Frustrated array of π junctions on the triangular lattice: moment bootstrap

On the infinite triangular lattice, each site has a phase θ and an integer charge n = −i∂/∂θ. A site has 6 neighbours. With θ_ij = θ_i − θ_j,
H = ½ Σ n_i² + Σ_⟨ij⟩ cos θ_ij.
Bound the ground-state energy per site, e.

Bounds and proved ranges are rounded outwards (lower ends down, upper ends up). Gaps come from the rounded bounds.

A first lower bound is an uncertainty relation. Let C + iS = −Σ_j exp i(θ − θ_j) around a site, so that C² + S² ≤ 36. For A = n − i(1/4)S, A†A ≥ 0 reads n² ≥ ¼C − (1/16)S². A site's energy is at least ½n² − ½C ≥ (1/32)C² − (3/8)C − 9/8, so e ≥ −9/4.

Trial states give the upper bounds −0.700 from a mean-field product with |⟨exp iθ⟩| = 0.84; −0.709 from a product of clusters of 3 sites.

The bootstrap works with the moments of a large periodic lattice's ground state, which stays a ground state when averaged over the space group, complex conjugation, the global phase and (θ, n) → (−θ, −n). Let 1 be a neighbour of site 0, with a prime for another such neighbour, and average over the choices. Products are Weyl-ordered. Then
e = ½⟨n²⟩ + 3⟨cos(θ₀ − θ₁)⟩.
Minimizing this under constraints that the ground state obeys gives a lower bound. For any operators O, the matrix ⟨O†O′⟩ is positive (positivity), and ⟨[H, O]⟩ = 0 (stationarity). As no O can lower the energy, the matrix G(O, O′) = ½⟨O†[H, O′] + O′†[H, O]⟩ is positive too (stability). For example,
⟨[H, n₀ exp i(θ₀ − θ₁)]⟩ = 1/2 + (5/2)⟨cos(θ₁ − θ₁′)⟩ − ⟨n₀n₁ cos(θ₀ − θ₁)⟩ + ⟨n₀² cos(θ₀ − θ₁)⟩ − ½⟨cos(2θ₀ − 2θ₁)⟩ − (5/2)⟨cos(2θ₀ − θ₁ − θ₁′)⟩ = 0
G(n, n) = −3⟨cos(θ₀ − θ₁)⟩
G(exp(iθ), exp(iθ)) = 1/2
G(n exp(iθ), n exp(iθ)) = 1/8 + (3/2)⟨n²⟩ − 3⟨cos(θ₀ − θ₁)⟩
G(exp(iθ), n exp(iθ)) = 1/4 + ⟨n²⟩

The first rung is positivity for the operators 1, n₀, and n_j and exp ±iθ_0j for the 6 neighbours j of site 0. Later rungs add stationarity and stability, which grow with the moments in use, and these groups of operators (not counting any that the first rung has):
phases (19 operators): exp iθ within two steps
far (60 operators): n and exp iθ_ij on bonds with an end within one step
two-step (54 operators): exp iθ_ik for two-step paths ijk that contain site 0
doubles (12 operators): exp 2iθ_ij on bonds at site 0
kicks (38 operators): exp iθ_i times 1, n_i, n_j or exp iθ_ij on the same bonds
currents (24 operators): n_i exp ±iθ_ij there
Each dual certificate is checked in interval arithmetic. Its residual is controlled by a priori bounds from ⟨n²⟩ ≤ 6.1, which holds because e is at most the energy of n = 0.

Each row keeps the earlier constraints. Where there was a choice, the first column shows the gap that each candidate would leave, and the best was taken. Gaps to −0.709 are relative to the best trial state's gain over the state n = 0, which is 0.709.
gap if added | added | moments | largest matrix | e ≥ | gap | seconds (other candidates excluded)
– | first rung | 11 | 20 | −1.018 | 44% | 0.01
phases 44%, far 42%, two-step 25%, doubles 44%, kicks 24%, currents 24%, stationarity 44%, stability 44% | kicks | 33 | 38 | −0.880 | 24% | 0.02
phases 22%, far 21%, two-step 20%, doubles 24%, currents 24%, stationarity 24%, stability 24% | two-step | 86 | 74 | −0.848 | 20% | 0.07
phases 19%, far 19%, doubles 20%, currents 14%, stationarity 19%, stability 19% | currents | 97 | 98 | −0.810 | 14% | 0.1
phases 14%, far 13%, doubles 13%, stationarity 14%, stability 14% | far | 154 | 146 | −0.801 | 13% | 0.3
phases 13%, doubles 12%, stationarity 12%, stability 13% | doubles | 190 | 158 | −0.795 | 12% | 0.5
phases 12%, stationarity 12%, stability 12% | stationarity | 190 | 158 | −0.793 | 12% | 0.4
phases 12%, stability 11% | stability | 440 | 158 | −0.787 | 11% | 1
– | phases | 460 | 158 | −0.787 | 11% | 1
The last rung has 47 stationarity equations. Its gap is 15% without currents, 13% without two-step, 12% without far, 12% without stationarity, 12% without stability, 12% without doubles and still 11% without kicks or without phases.

Some optimal moments of the first and last rungs follow. They are uncertified, and quantities at an optimum use their unrounded values. Extremizing a moment on the last rung, with the energy held below the best trial state's, proves a range for it. A dash marks a first-rung moment that isn't in e.
moment | first rung | last rung | proved range
⟨n²⟩ | 0.40 | 0.62 | 0.45 to 0.83
⟨cos(θ₀ − θ₁)⟩ | −0.406 | −0.366 | −0.380 to −0.313
⟨n₀n₁⟩ | – | −0.07 | −0.16 to 0.08
⟨cos(2θ₀ − 2θ₁)⟩ | – | −0.13 | −0.20 to 0.10
At the last optimum, G(exp(iθ), n exp(iθ))² ≤ G(exp(iθ), exp(iθ)) G(n exp(iθ), n exp(iθ)) reads 0.875² ≤ 0.500 × 2.16. In all, −0.787 ≤ e ≤ −0.709. Fitted to the last rung's moments, the operator A ≈ n₀ + 0.49i Σ_j sin θ_0j + 0.078i Σ_j sin 2θ_0j has ⟨A†A⟩ = 0.022 before rounding, against 0.62 for its first term alone, so its square is a nearly tight constraint.

With kicks, two-step, currents, far and doubles added, at other Josephson couplings:
factor | e ≥ | trial state's e | ⟨n²⟩
1/4 | −0.093 | −0.034 | 0.007 to 0.44
1/2 | −0.293 | −0.215 | 0.08 to 0.71
2 | −1.945 | −1.851 | 0.52 to 1.50
4 | −4.46 | −4.34 | 0.90 to 2.16